Density-matrix conditions for 1,4-dihydro-1,4-azaborine in the Pariser–Parr–Pople model

The molecule is C₄H₆BN, with the SMILES B1C=CNC=C1. Its six heavy atoms, numbered in that order, have one π orbital each, and the six bonds are 1–2–3–4–5–6 and 1–6. The Hamiltonian is H = −t Σ hᵢⱼ + Σ εᵢnᵢ + U Σ nᵢ↑nᵢ↓ + Σ Vᵢⱼ(nᵢ − zᵢ)(nⱼ − zⱼ), where hᵢⱼ = Σσ (c†ᵢσ cⱼσ + h.c.) hops along a bond. Here t = 2.4 eV and U = 11.26 eV. The site energy εᵢ is 9 eV on boron 1, −10 eV on nitrogen 4, and 0 elsewhere. The core charge zᵢ is 0 on atom 1, 2 on atom 4, and 1 elsewhere. The geometry is idealized as flat, with bonds of 1.4 Å and regular rings. The last sum has each pair of atoms once. At r Å apart, Vᵢⱼ is Ohno's form U/√(1 + (Ur/14.4)²) rounded to 0.01 eV, which at the shortest distances gives 7.59 eV at 1.40 Å, 5.25 eV at 2.425 Å and 4.68 eV at 2.80 Å.

We bound E₀, the lowest energy of this finite lattice model with six π electrons and any spin, by minimizing ⟨H⟩ under conditions that every two-electron density matrix obeys. The dual solutions are verified in interval arithmetic.

Bounds are rounded outwards (lower ones down, upper ones up). Gaps, gains and their percentages come from the printed numbers.

The Hückel levels are −11.092, −2.453, −2.400, 2.346, 2.400 and 10.200 eV, so six free electrons close a shell below a gap of 4.746 eV. The best determinant found gives E₀ ≤ −21.218 eV and a Lanczos vector of spin 0 over 400 determinants gives E₀ ≤ −21.944 eV, a correlation energy of 0.726 eV.

Averaged over spin rotations and the symmetry (2↔6, 3↔5), the one- and two-electron density matrices have 204 distinct entries, which fix ⟨H⟩ and are tied by ⟨Σnᵢ⟩ = 6 and ⟨c†c(Σnᵢ − 6)⟩ = 0. Condition D asks for ⟨A†A⟩ ≥ 0 for every combination A of products cc, which gives blocks of 21 singlet and 15 triplet pairs. Alone, it lets all 15 electron pairs take the ground state of two electrons with the one-body terms divided by 5, after the products of charges are expanded. That energy is at least −8.8937 eV for a singlet and −8.7189 eV for a triplet, so E₀ ≥ 86.4 + 15×(−8.8937) = −47.0055 eV. This puts 3.78 electrons in one orbital.

Q does the same for c†c†, and G for c†c less a constant, with 36 charge and 36 spin operators. T1 and T2 ask for ⟨A†A + AA†⟩ ≥ 0 with A made of ccc or of c†cc, in which three-electron terms cancel; T2 has 216 spin-½ and 90 spin-3/2 operators. Symmetry splits the blocks further.

conditions | largest block | seconds | E₀ ≥ | gap/correlation energy
DQ | 13 | 0.1 | −26.561 | 636%
DG | 20 | 0.2 | −22.128 | 25%
DQG | 20 | 0.2 | −22.059 | 16%
DQG + T1 | 36 | 0.5 | −21.977 | 4.5%
DQG + T2 terms within a bond | 22 | 0.3 | −22.059 | 16%
DQG + T2 terms on any two atoms | 52 | 0.5 | −22.028 | 12%
DQG + T1 + T2 | 112 | 2.9 | −21.955 | 1.5%

The optima found violate the missing conditions by these lowest eigenvalues, for A with a unit vector of coefficients over distinct products of spin orbitals.

optimum | Q (singlet, triplet) | G (charge, spin) | T1 (spin ½, 3/2) | T2 (spin ½, 3/2)
D | −1.5, −1.5 | −4.1, −7.6 | −2.0, −2.0 | −7.6, −7.6
DQ | imposed | −2.0, −1.3 | −0.50, −0.50 | −2.0, −1.3
DG | −0.026, −0.0052 | imposed | −0.027, −0.0057 | −0.031, −0.016
DQG | imposed | imposed | −0.0085, −0.0049 | −0.013, −0.0092
DQG + T1 | imposed | imposed | imposed | −0.0017, −0.0011

A most violated T2 operator at the DQG optimum has 3%, 40% and 57% of its weight on one, two and three atoms. Of the 0.104 eV that T1 and T2 gain together, T1 alone brings 79% and T2 within bonds 0%. Taking one block out of DQG lowers its unrounded bound (in eV) by 2.245 for G's charge block, 0.181 for G's spin block, 0.048 for D's singlets, 0.047 for Q's singlets, 0.011 for D's triplets and 0.009 for Q's triplets. Some of the uncertified optimal moments compare with the symmetry-averaged trial state's as follows.

moment | DQ | DQG | all five | trial state
⟨n₁⟩ | 1.000 | 0.694 | 0.690 | 0.689
⟨n₂⟩ | 1.000 | 0.844 | 0.842 | 0.841
⟨n₃⟩ | 1.000 | 1.118 | 1.119 | 1.120
⟨n₄⟩ | 1.000 | 1.381 | 1.388 | 1.389
⟨n₁↑n₁↓⟩ | 0.000 | 0.076 | 0.083 | 0.083
⟨n₂↑n₂↓⟩ | 0.000 | 0.131 | 0.137 | 0.138
⟨n₃↑n₃↓⟩ | 0.000 | 0.263 | 0.271 | 0.272
⟨n₄↑n₄↓⟩ | 0.000 | 0.438 | 0.451 | 0.452
⟨h₁₂⟩ | 0.000 | 1.148 | 1.155 | 1.156
⟨h₂₃⟩ | 0.000 | 1.350 | 1.359 | 1.361
⟨h₃₄⟩ | 0.000 | 1.121 | 1.126 | 1.127
⟨S₁·S₂⟩ | 0.000 | −0.175 | −0.163 | −0.162
⟨S₂·S₃⟩ | 0.000 | −0.248 | −0.238 | −0.237
⟨S₃·S₄⟩ | 0.000 | −0.164 | −0.153 | −0.152
natural occupation 2 | 1.000 | 1.944 | 1.951 | 1.953
natural occupation 3 | 1.000 | 1.938 | 1.944 | 1.946
natural occupation 4 | 1.000 | 0.065 | 0.059 | 0.056
natural occupation 5 | 1.000 | 0.052 | 0.045 | 0.043

As the electron number N varies, the first three rungs give these lower bounds.

N | best determinant | trial spin | E₀ ≤ | DQ | DG | DQG | last gap/correlation energy
4 | −15.177 | 1 | −15.569 | −17.441 | −15.775 | −15.745 | 45%
5 | −21.716 | 1/2 | −22.289 | −25.083 | −22.595 | −22.491 | 35%
6 | −21.218 | 0 | −21.944 | −26.561 | −22.128 | −22.059 | 16%
7 | −11.008 | 1/2 | −11.575 | −14.274 | −11.993 | −11.757 | 32%
8 | 6.699 | 0 | 6.254 | 4.402 | 5.617 | 6.085 | 38%